Error bounds on the electron repulsion of 3-chloropyrrole

3-Chloropyrrole, C₄H₄ClN, is the planar ring NH–CH–C(Cl)–CH–CH, numbered 1 to 5 in that order, with Cl6 on C3. The ring atoms lie on a circle in the yz plane, with z pointing from its centre to N1 and numbers increasing from +z towards +y, and outside bonds are radial. It has N1–C2 = 1.37, C2–C3 = 1.39, C3–C4 = 1.42, C4–C5 = 1.39, C5–N1 = 1.37, C3–Cl6 = 1.73, N–H = 1.01 and C–H = 1.09 Å. Ĥ is the Coulomb Hamiltonian of 8 π electrons (44 more are frozen) in 6 orbitals: π₁² π₂² π₃² π₄² of Hartree–Fock (RHF) in cc-pVDZ, and the 2 virtual π combinations closest to the STO-3G space. Its rounded integrals define a finite-basis problem, not the continuum one. Energies are in mEh, with totals counted from E(RHF) = −667.744 Eh. The Fock levels are π₁ −586 (42% on N1), π₂ −483 (75% on Cl6), π₃ −347 (39% on C4), π₄ −302 (37% on C2), π₅ 273 (33% on C2) and π₆ 347 (38% on C4). Percentages are uncertified weights of orbitals on atoms and, below, of vectors in excitations i → a of the RHF determinant (only the largest are listed).

ψ is the lowest of 105 ¹A′ states (in Cs), and A is the electron repulsion, Σ1/r_ij over pairs of the 8 active electrons (in Eh). Operators are projected on these states. Atomic orbitals are the valence STO-3G functions, projected on the active orbitals and Löwdin-orthogonalized. Enclose ⟨A⟩ in ψ from the means E, a and standard deviations σ, Δ of Ĥ, A in trial states φ: Ritz vectors in the Hartree–Fock determinant's Krylov spaces. A sharp floor under the second level may be used. Bounds are rounded outwards. Widths are taken from the printed bounds; other table entries, intermediate steps and diagnostics use unrounded values.

As an exception, ratios quoted in the text come from the printed numbers. Bounds on sin θ are rounded up, and the worst-case cos θ down.

On the ¹A′ states, verified factorizations give A₋ = 7.01 ≤ A ≤ A₊ = 9.24. The determinant's Δ² = 0.248² is 15% π₂ → π₆, 11% π₄² → π₅² and 10% π₃ π₄ → π₅ π₆, and its σ² = 200² is 16% π₄² → π₅², 16% π₃ π₄ → π₅ π₆ and 11% π₁ π₄ → π₅ π₆. The second ¹A′ level (43% π₃ → π₅), rounded down, is β = 264. A verified Cholesky factorization of Ĥ − β plus a rank-one term proves that only ψ lies below it (this step needs the whole matrix, and is not timed below).

Write ψ = φ cos θ + χ sin θ, with χ ⊥ φ. Any admixture of levels above β adds to the spread of φ's energy, so (Temple, Eckart) tan θ ≤ σ/(β − E), which for Krylov 2 is 68.16/(264 + 43.2): at worst, sin θ = 0.217 and cos θ = 0.9761. If B ⪰ 0 has mean b in φ, Cauchy–Schwarz gives ⟨B⟩ ≥ ⟨ψ|B|φ⟩²/b ≥ (b cos θ − Δ sin θ)²/b for a positive bracket (Weinhold). Here a = 7.183 and Δ = 0.2025. For B = A − 7.01 the bracket is 0.173×0.9761 − 0.2025×0.217 = 0.125, so ⟨A⟩ ≥ 7.01 + 0.125²/0.173 ≈ 7.10. For B = 9.24 − A the bracket is 2.057×0.9761 − 0.2025×0.217 = 1.964, so ⟨A⟩ ≤ 9.24 − 1.964²/2.057 ≈ 7.37.

The same steps for each trial state, with the milliseconds taken to find it, give:
φ | dimension | ms | E | σ | a | Δ | sin θ ≤ | lower | upper
RHF | 1 | <0.1 | 0.0 | 200 | 7.255 | 0.248 | 0.604 | A₋ | 8.21
Krylov 2 | 2 | 0.2 | −43.2 | 68.2 | 7.183 | 0.203 | 0.217 | 7.10 | 7.37
Krylov 4 | 4 | 0.3 | −47.1 | 11.2 | 7.173 | 0.199 | 0.0361 | 7.158 | 7.191
Krylov 6 | 6 | 0.4 | −47.3 | 2.62 | 7.1731 | 0.198 | 0.00843 | 7.1697 | 7.1766
Krylov 8 | 8 | 0.5 | −47.3 | 0.479 | 7.1732 | 0.198 | 0.00154 | 7.1726 | 7.1739
Krylov 12 | 12 | 0.7 | −47.3 | 0.0357 | 7.173248 | 0.198 | 0.000115 | 7.173202 | 7.173294

The RHF value, 7.2548291, is first excluded by Krylov 4, and Krylov 12 proves that correlation in this space lowers ⟨A⟩ by 0.081535 to 0.081628 Eh. The width at Krylov 12 is 0.11% of 0.0816, the distance from RHF's 7.2548 to the uncertified true 7.1732.

Diagonalization (uncertified) gives E₀ = −47.26 and ⟨A⟩ = 7.1732484, and locates the slack. For some of the trial states, the table compares the bound on sin θ that an exact E₀ would allow with the true value, and then shows what the error χ is made of and how much it changes ⟨A⟩:
φ | E − E₀ | Eckart's √((E − E₀)/(β − E₀)) | true sin θ | χ | unsigned cosine of χ and (A − a)φ | linear term, sin 2θ ⟨χ, Aφ⟩ | ⟨A⟩ − a
Krylov 2 | 4.0 | 0.12 | 0.068 | 81% doubles | 0.42 | −0.011 | −0.010
Krylov 4 | 0.11 | 0.020 | 0.012 | 61% doubles | 0.029 | 0.00014 | 0.00017
Krylov 6 | 0.0060 | 0.0045 | 0.0031 | 82% singles | 0.13 | 0.00016 | 0.00016
Krylov 8 | 0.00020 | 0.00080 | 0.00052 | 42% singles | 0.096 | 2.0×10⁻⁵ | 2.0×10⁻⁵

At Krylov 4, the bound on sin θ is 3.0 times the truth: it allows for an error only 311 above E₀, while the root-mean-square excitation is 914.

With Krylov 12's sin θ ≤ 0.000115, other observables are bounded too:
observable | range | RHF | a | Δ | lower | upper
C3–C4 spin correlation, the scalar product of the π spins on the two atoms | [−0.75, 0.25] | −0.112 | −0.15646 | 0.361 | −0.15655 | −0.15637
C5–N1 π bond order, ½(u†v + v†u) summed over spin, for their atomic p_x orbitals u and v | [−1, 1] | 0.5056 | 0.48682 | 0.420 | 0.48672 | 0.48693